Bose–Bose mixture on the square lattice with diagonals at filling 1 + 1

Each site of the infinite square lattice with diagonals (both diagonals of every square are bonds) holds any number of bosons a and b, with n = n_a + n_b. A site has 4 side bonds and 4 diagonal bonds.
H = −Σ_side K_ij − Σ_diagonal K_ij + Σ u_i, with K_ij = a_i†a_j + ¼b_i†b_j + h.c. and u = 15n_a(n_a − 1) + 15n_b(n_b − 1) − 15n_a n_b.
Bound e, the lowest energy per site at mean density ⟨n_a⟩ = 1 and ⟨n_b⟩ = 1.

Bounds and percentage ranges are rounded outwards (lower ends down, upper ends up), and the tail's coefficients down. Gaps and other percentages come from the printed numbers.

Anderson's bound writes H as a sum of overlapping cluster Hamiltonians h, each at least its lowest level. Single bonds need no chemical potential here. Each h conserves N = Σ n, so small N can be diagonalized (levels at or near the minimum are rounded down, to certified floors). For the tail of large N, h is bounded by a sum of one-site floors, since K_ij ≤ κ_i + κ_j with κ = n_a + ¼n_b, and minimizing over the composition gives u ≥ (15/4)n² − 15n. Of the coefficients of n_a and n_b, the lower is used for n.
A side bond has h = −K₁₂ + (1/8)(u₁ + u₂). On |ab, ab⟩, |a², b²⟩, |ab², a⟩, |a²b, b⟩, |a²b², 0⟩ (symmetrized) it is [−15/4, 0, −1/2, −2, 0; 0, 15/2, −√2, −¼√2, 0; −1/2, −√2, 0, 0, −√2; −2, −¼√2, 0, 0, −¼√2; 0, 0, −√2, −¼√2, 0]. For N = 0…7 the lowest levels, with their (N_a, N_b), are 0, −1 (1, 0), −2.5 (1, 1), −3.11 (2, 1), −4.6877 (2, 2), −4.258 (3, 2), −3.987 (3, 3), −2.813 (4, 3), and none is below −2.343 from there to N = 10. For whole n the floor is 0.46875n² − 2.875n ≥ 2n − 12.657 on each end, so h ≥ 2N − 25.314, which is at least −3.314 from N = 11 on.
A diagonal bond has the same h as a side bond.
So e ≥ 2 × (−4.6877) + 2 × (−4.6877) ≥ −18.751.

Trial states bound e from above. The best Gutzwiller product of one-site states that was found has probabilities P(0), P(1), … ≈ <0.001, 0.103, 0.796, 0.099, 0.002, <0.001, … with |⟨a⟩| = 0.71 and |⟨b⟩| = 0. From its unrounded amplitudes, on-site energy −11.855 and hopping −4.003 give e ≤ −15.858. Products of clusters of 2 sites, holding 1/4 of the diagonal bonds, give −15.883. Those of 3 sites, holding 1/3 of the side bonds and 1/6 of the diagonal bonds, give −15.912.

In the table, a cluster's bonds first have equal weights within a class, each with its share of its ends. Then each u, n_a, n_b and bond gets its own weight. The chemical potential is optimized for every entry. Sectors up to the listed N are certified one by one, on symmetric states, which hold the lowest level by Perron–Frobenius. Gaps from the reweighted bounds to −15.912 are relative to T = 4.01, the size of the hopping energy in the cluster product.
clusters | sites | N ≤ | states in the largest sector | e ≥ (equal) | e ≥ (reweighted) | gap | seconds
bonds | 2, 2 | 18 | 50 | −18.751 | −18.751 | 71% | 2
pairs of adjacent bonds of one class | 3, 3 | 17 | 1250 | −17.897 | −17.753 | 46% | 14
triangles | 3 | 17 | 1250 | −17.779 | −17.745 | 46% | 8

Once averaged over the lattice's symmetries, a state has the same ⟨n⟩, ⟨u⟩ and ⟨K⟩ throughout each class, and reweighting exploits that. The optimum of the equally weighted triangles has these uncertified averages:
part | averages | its best share of the class's u or K
α: 2 sites of degree 2 | ⟨n⟩ = 2.00, ⟨u⟩ = −12.24 | 0.87
β: 1 site of degree 2 | ⟨n⟩ = 2.00, ⟨u⟩ = −12.81 | 0.13
2 side bonds α–β | ⟨K⟩ = 1.26 | 1.00
1 diagonal bond α–α | ⟨K⟩ = 1.44 | 1.00
After reweighting, ⟨u⟩ = −12.36 on sites, ⟨K⟩ = 1.34 on side bonds and ⟨K⟩ = 1.35 on diagonal bonds. Leaving the weights of n or of u unoptimized gives −17.745 or −17.779. With all weights free, also making equivalent sites agree on every P(n) up to n = 5 gives −17.744. At the reweighted optimum (−17.745) the 3-site cluster has N = 6, and P(n) ≈ 0.001, 0.085, 0.828, 0.084, 0.002, <0.001, … on a site of degree 2, against <0.001, 0.101, 0.799, 0.098, 0.002, <0.001, … in the cluster product. Thus −17.744 ≤ e ≤ −15.912, and the Gutzwiller bound is too high by 1.3% to 48% of T.

With the hopping scaled by s, using reweighted bonds:
s | e ≥ | Gutzwiller e ≤
1/4 | −15.279 | −14.999
1/2 | −16.069 | −14.999
3/4 | −17.263 | −15.100
5/4 | −20.447 | −17.012
3/2 | −22.292 | −18.381
2 | −26.281 | −21.473
As e is concave in s, the true hopping energy at s = 1 is at least (−26.281 + 15.912)/1 = −10.369 and at most (−15.912 + 15.279)/0.75 = −0.844.